Ground state of 6 particles with the inverse-cube repulsion 1/r³ on an open cylinder

6 identical classical particles lie on the cylinder ρ = 1, 0 ≤ z ≤ 8 (ρ is the distance from the z axis). Each of the 15 pairs adds v = 1/r³, with r the straight-line distance. Enclose the lowest energy E₀ over all configurations.

Bounds are rounded outwards (lower ones down, upper ones up). Gaps come from the printed bounds.

The tangent in r² at r = 6.39 gives v ≥ 0.0095815 − 0.0001408r² (rounded outwards). All points lie in a ball of squared radius 17, so Σ_pairs r² ≤ 612, and E₀ ≥ 0.057. A regular 6-gon at ρ = 1 has the distances 1, 1.732, 2. Unrounded, they give v = 1.00, 0.192, 0.125, so E₀ ≤ 7.53.

The best of 600 numerical descents (point group Cs), with its particles grouped by place on the meridian, and with distances and energies from the unrounded positions:
particles | ρ | z | azimuths φ (°) | nearest r | Σv within
1 | 1 | 0 | 87 | 2.451 | 0
1 | 1 | 1.417 | 267 | 2.451 | 0
1 | 1 | 3.495 | 87 | 2.656 | 0
1 | 1 | 5.243 | 267 | 2.656 | 0
2 | 1 | 8 | 0 174 | 1.998 | 0.125
Pairs between rows add 0.068 (1 with 2), 0.023 (1 with 3), 0.006 (1 with 4), 0.004 (1 with 5), 0.042 (2 with 3), 0.018 (2 with 4), 0.007 (2 with 5), 0.053 (3 with 4), 0.019 (3 with 5), 0.066 (4 with 5). The total, verified and rounded up, gives E₀ ≤ 0.431.

Let K(x, x′) = Σ_m K_m(s, s′) cos m(φ − φ′), s being the place on the meridian. If each K_m is a positive semidefinite form in a few functions of s, then Σ_ij K, with i = j included, is a sum of squares. Subtracting it and sharing the one-body terms among the pairs gives E₀ ≥ 15 min [v − 2K(x, x′) + W(x) + W(x′)] with W = −K(x, x)/5. With functions adapted to the trial configuration above, a semidefinite program picks K at sampled positions, and the minimum is then bounded rigorously on small cells that cover all positions. Its dual, the relaxed optimum, is a pair distribution that no configuration need have. The table gives its (uncertified) particle count and mean z in zones cut midway between the rows above, omitting zones with under 0.01 and merging neighbours whose means nearly coincide. Gaps are relative to 6a|v′(a)| = 1.22, with a = 2.45 the median nearest distance.
functions for m = 0, 1, … | relaxed optimum | lower bound | gap | seconds
4 1 | 1.96 at 0.06, 1.14 at 2.71, 1.04 at 5.45, 1.86 at 8 | 0.252 | 15% | 4.3
5 2 | 1.5 at ≈0, 0.67 at 1.8, 1.09 at 3.69, 1.18 at 5.42, 1.56 at 7.95 | 0.369 | 5.1% | 4.8
7 4 2 | 1.5 at ≈0, 0.69 at 1.98, 0.96 at 3.38, 1.36 at 5.47, 1.49 at 8 | 0.405 | 2.1% | 4.5
9 7 5 2 | 1.52 at ≈0, 0.98 at 2.17, 0.97 at 3.97, 1.01 at 5.79, 1.52 at 8 | 0.411 | 1.6% | 5.0
12 11 9 7 4 | 1.5 at ≈0, 1 at 2.17, 1 at 3.99, 1 at 5.82, 1.5 at 8 | 0.412 | 1.6% | 6.3

Of the best kernel's gap of 0.019 (with shares from unrounded values), 70% is the trial's Σ_ij K, led by m = 0 (48%), m = 1 (18%) and m = 3 (4%). Passing from sampled positions to whole cells loses 1%, and the rest is pairs above the minimum.

The number n of particles with 2.5 < z < 5.5 is 2 in the trial and 1 in the best kernel's relaxed optimum. Once n is fixed, pairs with two, one or no particles there can have separate minima. For n = 2 a new kernel gives 1 × 0.028678 + 8 × 0.027494 + 6 × 0.027182 ≥ 0.411. One more kernel is made for n = 0 to 1 together and one for n = 3 to 6 together (15 s in all), and each n takes the best bound from any kernel, the earlier ones included:
n | E, at least
0 to 2 | 0.412
3 | 0.424
4 | 0.477
5 to 6 | 0.533
Bounds above 0.431 rule out all but n = 0 to 3 for a ground state. In all, 0.412 ≤ E₀ ≤ 0.431, a gap of 1.6% against the tangent's 31%.